Three-spin clusters in a Heisenberg magnet on a tetrahedron

Site i has spin sᵢ and spin vector Sᵢ (ħ = 1). Enclose the lowest eigenvalue E₀ of
  (a) H = 3S₁·S₂ + 2S₁·S₃ + S₁·S₄ + 2S₂·S₃ + S₂·S₄ + 3S₃·S₄, with all spins 1/2
  (b) H = 6S₁·S₂ + 6S₁·S₃ + 6S₁·S₄ + 5S₂·S₃ + 5S₂·S₄ + 5S₃·S₄, with all spins 1/2
  (c) H = 5S₁·S₂ + S₁·S₃ + S₁·S₄ + 6S₂·S₃ + S₂·S₄ + S₃·S₄, with all spins 1/2
  (d) H = S₁·S₂ − S₁·S₃ − S₁·S₄ + S₂·S₃ + S₂·S₄ − S₃·S₄, with all spins 1/2

Bounds are rounded outwards (lower ones down, upper ones up). Percentages come from the rounded numbers as printed.

(a) Giving each term its own lowest eigenvalue, E₀ ≥ −9. On the doublets of three spins ½, the swaps 2Sᵢ·Sⱼ + ½ act as reflections in mirrors 60° apart. So a cluster with couplings u, v, w has the levels −(u + v + w)/4 ± R/2, with R² = u² + v² + w² − uv − uw − vw, and a quartet at (u + v + w)/4. Split H into these parts:
  3S₃·S₄ ≥ −9/4
  2S₁·S₂ + 2S₁·S₃ + 2S₂·S₃ has R² = 4 + 4 + 4 − 4 − 4 − 4 = 0, minimum −3/2
  S₁·S₂ + S₁·S₄ + S₂·S₄ has R² = 1 + 1 + 1 − 1 − 1 − 1 = 0, minimum −3/4
The shared terms add up: 2 + 1 = 3 for S₁·S₂. So E₀ ≥ −9/2 = −4.5.

For an upper bound, take the state with
  the singlets S₁·S₂ = S₃·S₄ = −3/4
A bond between separate factors of the state gives ⟨Sᵢᶻ⟩⟨Sⱼᶻ⟩. This gives ⟨H⟩ = 3·(−3/4) + 3·(−3/4) = −9/2 = −4.5. The bounds meet, so E₀ = −9/2 = −4.5.

(b) Term by term, E₀ ≥ −99/4. Split H into these parts:
  3S₁·S₂ + 3S₁·S₃ + 3S₂·S₃ has R² = 9 + 9 + 9 − 9 − 9 − 9 = 0, minimum −9/4
  3S₁·S₂ + 3S₁·S₄ + 3S₂·S₄ has R² = 0, minimum −9/4
  3S₁·S₃ + 3S₁·S₄ + 3S₃·S₄ has R² = 0, minimum −9/4
  2S₂·S₃ + 2S₂·S₄ + 2S₃·S₄ has R² = 0, minimum −3/2
Here 3 + 3 = 6 for S₁·S₂, S₁·S₃, S₁·S₄; 3 + 2 = 5 for S₂·S₃, S₂·S₄, S₃·S₄. So E₀ ≥ −33/4 = −8.25.

For an upper bound, take the state with
  the singlets S₁·S₄ = S₂·S₃ = −3/4
This gives ⟨H⟩ = 6·(−3/4) + 5·(−3/4) = −33/4 = −8.25. The bounds meet, so E₀ = −33/4 = −8.25.

(c) Term by term, E₀ ≥ −45/4. Split H into these parts:
  4S₁·S₂ + S₁·S₃ + 5S₂·S₃ has R² = 16 + 1 + 25 − 4 − 20 − 5 = 13, minimum −5/2 − √13/2
  S₁·S₂ + S₁·S₄ has R² = 1 + 1 − 1 = 1, minimum −1
  S₂·S₃ + S₂·S₄ + S₃·S₄ has R² = 0, minimum −3/4
Here 4 + 1 = 5 for S₁·S₂; 5 + 1 = 6 for S₂·S₃. So E₀ ≥ −17/4 − √13/2 ≥ −6.0528.

For an upper bound, take −2a + 3b, where a = (1,2)(3,4), b = (1,4)(2,3) are products of singlets (↑↓ − ↓↑)/√2. Between two of them, Sᵢ·Sⱼ is −3/4 or 3/4 times the overlap if their bonds link i to j in an odd or even number of steps, and otherwise 0. So
  ⟨a|H|a⟩ = (3/4)(−5 − 1) = −9/2
  ⟨a|b⟩ = −1/2, ⟨a|H|b⟩ = (−3/8)(−5 + 1 − 1 − 6 + 1 − 1) = 33/8
  ⟨b|H|b⟩ = (3/4)(−1 − 6) = −21/4
and ⟨H⟩ = [4·(−9/2) − 12·(33/8) + 9·(−21/4)]/[4 − 12·(−1/2) + 9] = −459/76 ≤ −6.0394.

Hence −6.0528 ≤ E₀ ≤ −6.0394, a gap of 0.22% of the trial energy's depth below the spectrum's mean (at 0). Numerically (uncertified) E₀ ≈ −6.0413, so the lower bound has 86% of the slack.

(d) Term by term, E₀ ≥ −3. Split H into these parts:
  (1/2)S₁·S₂ − S₁·S₃ + (1/2)S₂·S₃ has R² = 1/4 + 1 + 1/4 + 1/2 − 1/4 + 1/2 = 9/4, minimum −3/4
  (1/2)S₁·S₂ − S₁·S₄ + (1/2)S₂·S₄ has R² = 9/4, minimum −3/4
  (1/2)S₂·S₃ + (1/2)S₂·S₄ − S₃·S₄ has R² = 1/4 + 1/4 + 1 − 1/4 + 1/2 + 1/2 = 9/4, minimum −3/4
Here 1/2 + 1/2 = 1 for S₁·S₂, S₂·S₃, S₂·S₄. So E₀ ≥ −9/4 = −2.25.

For an upper bound, take the state with
  S₁ + S₃ + S₄ (spin 3/2) and S₂ coupled to spin 1 up, with scalar product −5/4 and ⟨S₁ᶻ⟩ = ⟨S₃ᶻ⟩ = ⟨S₄ᶻ⟩ = 5/12, ⟨S₂ᶻ⟩ = −1/4
In a group of sites at its largest spin p, Sᵢ acts as sᵢ/p times the group's spin, and an inner bond gives sᵢsⱼ. The moments follow from a rule: if spins p and q are coupled to total spin S with Sᶻ = S, the first has the mean z component [S(S+1) + p(p+1) − q(q+1)]/(2S + 2). This gives ⟨H⟩ = −5/12 − 1/4 − 1/4 − 5/12 − 5/12 − 1/4 = −2.

Hence −2.25 ≤ E₀ ≤ −2, a gap of 13% of the trial energy's depth below the spectrum's mean (at 0). Numerically E₀ ≈ −2.0000, so the lower bound has all of the slack.